How much charge puts NBe¹⁰⁺'s 3dδ level at −4.5?

An electron in ℝ³ has H = −½Δ − λ(7/r_A + 4/r_B) in atomic units, with A and B fixed 1 apart. 3dδ is the lowest level with axial angular momentum 2. We enclose the coupling λ at which its energy is −4.5.

Bounds are rounded outwards (lower ones down, upper ones up), and the denominator ⟨P·WP⟩ is rounded down. Gaps come from the printed bounds.

Put ξ = r_A+r_B, η = r_B−r_A and ψ = (x+iy)²e^(−1.5ξ)P(ξ,η), with AB along z. Times 2r_Ar_B, the equation becomes LP = λWP, with W = 11ξ + 3η ≥ 8 and
LP = −(ξ²−1)(P_ξξ − 3P_ξ) − 6ξ(P_ξ − 1.5P) − (1−η²)(P_ηη − 2.25P) + 6ηP_η.
L is symmetric for the weight [(ξ²−1)(1−η²)]²e^(−3ξ), under which ξ and η are independent, with ⟨ξ⟩ = 47/21, ⟨ξ²⟩ = 115/21, ⟨ξ³⟩ = 925/63, ⟨ξ⁴⟩ = 8153/189, ⟨η²⟩ = 1/7, ⟨η⁴⟩ = 1/21, ⟨η⁶⟩ = 5/231 and ⟨η⁸⟩ = 5/429.

λ is the lowest eigenvalue of this problem, and Temple's bound needs a floor ρ under the second. The values of 1/λ are the eigenvalues of the attraction relative to −½Δ + 4.5. For one charge Z they are (1/3)Z times 1/3 (once), 1/4, 1/5, …, from hydrogen's levels at m = 2. By Weyl's inequality, the sum's second is at most A's second plus B's first. So 1/λ₂ ≤ (7/3)(1/4) + (4/3)(1/3), and ρ = 36/37 will do. Adding the two top ones already gives λ ≥ 9/11.

L acts as
L(1) = 2.25 + 9ξ − 2.25η²,
L(η) = 8.25η + 9ξη − 2.25η³,
L(ξη²) = −2ξ − 3η² + 10.25ξη² + 12ξ²η² − 2.25ξη⁴,
L(ξ) = −3 − 3.75ξ + 12ξ² − 2.25ξη²,
so P = 10 + ξ + 5η + ξη² has LP = 19.5 + 84.25ξ + 41.25η + 12ξ² + 45ξη − 25.5η² + 8ξη² − 11.25η³ + 12ξ²η² − 2.25ξη⁴ and WP = 110ξ + 30η + 11ξ² + 58ξη + 15η² + 11ξ²η² + 3ξη³.
Then ⟨P·LP⟩/⟨P·WP⟩ ≈ 3725.789/4197.690, the mean, is between 0.88758 and 0.88759, so λ ≤ 0.88759. The residual f = LP − 0.89WP is
19.5 − 13.65ξ + 14.55η + 2.21ξ² − 6.62ξη − 38.85η² + 8ξη² − 11.25η³ + 2.21ξ²η² − 2.67ξη³ − 2.25ξη⁴.
Averaged over η, f² is about 253.07 − 389.09ξ + 234.27ξ² − 62.906ξ³ + 6.5121ξ⁴, and its exact coefficients give ⟨f²⟩ ≤ 22.5. The variance is at most ⟨f²/W⟩/⟨P·WP⟩, and W ≥ 8 puts that under 22.5/(8×4197.690) ≤ 0.000671. Temple's bound, mean − variance/(ρ − mean), is λ ≥ 0.88758 − 0.000671/(36/37 − 0.88759) ≥ 0.8797.

Goerisch's device recovers what W ≥ 8 wastes: for any polynomial w, ⟨f²/W⟩ ≤ 2⟨fw⟩ − ⟨Ww²⟩ + ⟨(f−Ww)²⟩/8. From 2.82 at w = 0, the best w of degrees (0,1) in ξ and η gives 1.99 (λ ≥ 0.88202), (1,2) gives 1.21 (λ ≥ 0.88420), (1,4) gives 1.08 (λ ≥ 0.88456), (2,6) gives 0.872 (λ ≥ 0.88514) and (4,8) gives 0.829 (λ ≥ 0.88526).

At w = 0, dropping any term but the 10 from 10 + ξ + 5η + ξη² leaves [0.822, 0.895] without 5η, [0.868, 0.889] without ξη² and [0.870, 0.889] without ξ.

Lehmann's method maximizes Temple's bound over all P of given degrees in ξ and η, still with ρ = 36/37. The small w has the same degrees as P, and the large w, which the gap refers to, one more in ξ and two more in η. Each row raises whichever degree turns out to help more.
degrees | λ ≥ (small w) | λ ≥ (large w) | λ ≤ | gap/λ | time
(0,0) | 0.800 | 0.859 | 0.897 | 4.3% | 2 ms
(0,1) | 0.856 | 0.876 | 0.890 | 1.6% | 3 ms
(1,1) | 0.8726 | 0.8819 | 0.8882 | 0.71% | 8 ms
(1,2) | 0.88550 | 0.88647 | 0.88720 | 0.082% | 10 ms
(2,2) | 0.88618 | 0.88678 | 0.88716 | 0.043% | 20 ms
(2,3) | 0.886993 | 0.887067 | 0.887129 | 0.0070% | 40 ms
(3,3) | 0.887069 | 0.887104 | 0.887126 | 0.0025% | 80 ms
(3,4) | 0.8871103 | 0.8871177 | 0.8871252 | 0.00085% | 0.1 s
(4,4) | 0.8871215 | 0.8871232 | 0.8871249 | 0.00019% | 0.2 s

By scaling, charges 7 and 4 at the distance λ have the energy (−4.5)/λ². By the virial theorem, distance times energy falls as they part, so NBe¹⁰⁺ at 1 has 3dδ below (−4.5)/0.887125 ≤ −5.072.